Quantum bond vibrations in a C₁₇H₁₃ skeleton with one six-membered ring and two eight-membered rings

In a Su–Schrieffer–Heeger model without Coulomb terms, 17 π electrons in all, each of spin ½, move on 17 carbon atoms, bonded along 1–2–3–4–5–6–7–8–9–10–11–12–1, 4–17–16–15–14–13–6, 5–10. The one-electron matrix h has −t on each of the 19 bonds, and each t is the coordinate of its own untruncated oscillator, with the potential (t − 1)²/κ and the quantum ω. In units of an unstrained bond's hopping, κ = 0.6 and ω = 0.2. Enclose the ground energy E, counted from the free oscillators' zero-point energy.

Bounds are rounded outwards (lower ones down, upper ones up), and both terms of a bond's energy are rounded so as to lower it. The tables' gaps come from the printed numbers.

At t = 1, det(x + h) = x(x² − 2)(x⁴ − 4x² + 2)(x¹⁰ − 13x⁸ + 58x⁶ − 106x⁴ + 68x² − 2). The occupied Hückel levels are −2.413, −1.853, −1.848, −1.520, −1.414, −1.184, −0.765, −0.176, 0, the last singly, which before rounding give −22.347. A Lewis structure that doubles 2–3, 4–17, 5–10, 6–7, 8–9, 11–12, 13–14, 15–16, at t = 1.6, gives E ≤ −8·2.6 = −20.8.

At any geometry the electrons' energy is at least −tr|X|, with X = h − μ, and tr|X| ≤ tr(A + XA⁻¹X)/2 for every matrix A > 0. That is quadratic in the t's, so H lies above a set of softened harmonic oscillators. For μ = 0 and a diagonal A, each atom adds −A/2. A bond gains −ct², with c the mean of 1/A on its two atoms, and its ground energy is −c/(1 − κc) + (ω/2)(√(1 − κc) − 1).
A = 2.1, as in McClelland's bound, gives E ≥ −17·1.05 − 19(0.6667 + 0.0155) = −30.8118. Better, take A = 2 on the 13 atoms with two bonds and 2.4 on the four atoms with three bonds:
ten bonds of type 2–2: c = 1/2, 1 − κc = 7/10, energy −0.7143 − 0.0164
six bonds of type 2–3: c = 11/24, 1 − κc = 29/40, energy −0.6322 − 0.0149
three bonds of type 3–3: c = 5/12, 1 − κc = 3/4, energy −0.5556 − 0.0134
So E ≥ −(13·2 + 4·2.4)/2 − 10·0.7307 − 6·0.6471 − 3·0.569 = −30.6966.

From above, relaxing the bonds to t = 1 + κp, with p the bond order, moves the levels to −3.21, −2.55, −2.52, −2.07, −1.89, −1.63, −1.06, −0.41, 0, at an elastic cost of 4.173. From the unrounded levels, that determinant gives E ≤ −26.481, and mixing in states with one phonon and one electron–hole pair gives E ≤ −26.601 (40 ms). The tables give upper minus lower bound relative to the upper bound's gain over Hückel, here 4.254. The choice A = |X|, with μ at the Fermi level, makes the inequality exact at one geometry, but here μ lies on the half-filled level, so |X| is singular. The first two rows are worked above, and the last bound is a separate certificate with a full matrix A.
A | E ≥ | gap
a number | −30.8118 | 99%
by number of bonds | −30.6966 | 96%
optimized (9 ms) | −27.246 | 15%

The optimized A leaves frequencies of 0.46 to 0.87 times ω. Against the determinant it loses 0.765, 25% of that in the potential's minimum and 75% in zero-point energy, while the phonon admixture gains 0.120. Uncertified:
bonds | relaxed t | mean t in the lower bound
1–2, 15–16 | 1.44 | 1.41
1–12, 14–15 | 1.28 | 1.31
2–3, 16–17 | 1.33 | 1.35
3–4, 4–17 | 1.38 | 1.36
4–5 | 1.14 | 1.19
5–6, 5–10 | 1.37 | 1.34
6–7, 9–10 | 1.36 | 1.35
6–13, 10–11 | 1.22 | 1.25
7–8, 8–9 | 1.40 | 1.39
11–12, 13–14 | 1.49 | 1.45

one change | range of relaxed t | E ≥, optimized A | E ≤ | gap
ω = 0.03 | as above | −26.698 | −26.501 | 4.7%
ω = 0.3 | as above | −27.524 | −26.650 | 20%
ω = 0.5 | as above | −28.032 | −26.735 | 30%
ω = 1 | as above | −29.151 | −26.900 | 49%
κ = 0.1 | 1.03 to 1.08 | −23.243 | −23.057 | 26%
κ = 0.2 | 1.05 to 1.16 | −24.068 | −23.767 | 21%
κ = 0.3 | 1.08 to 1.24 | −24.875 | −24.475 | 19%
κ = 1.2 | 1.26 to 2.03 | −31.923 | −30.872 | 12%
κ = 1.5 | 1.31 to 2.31 | −34.268 | −33.024 | 12%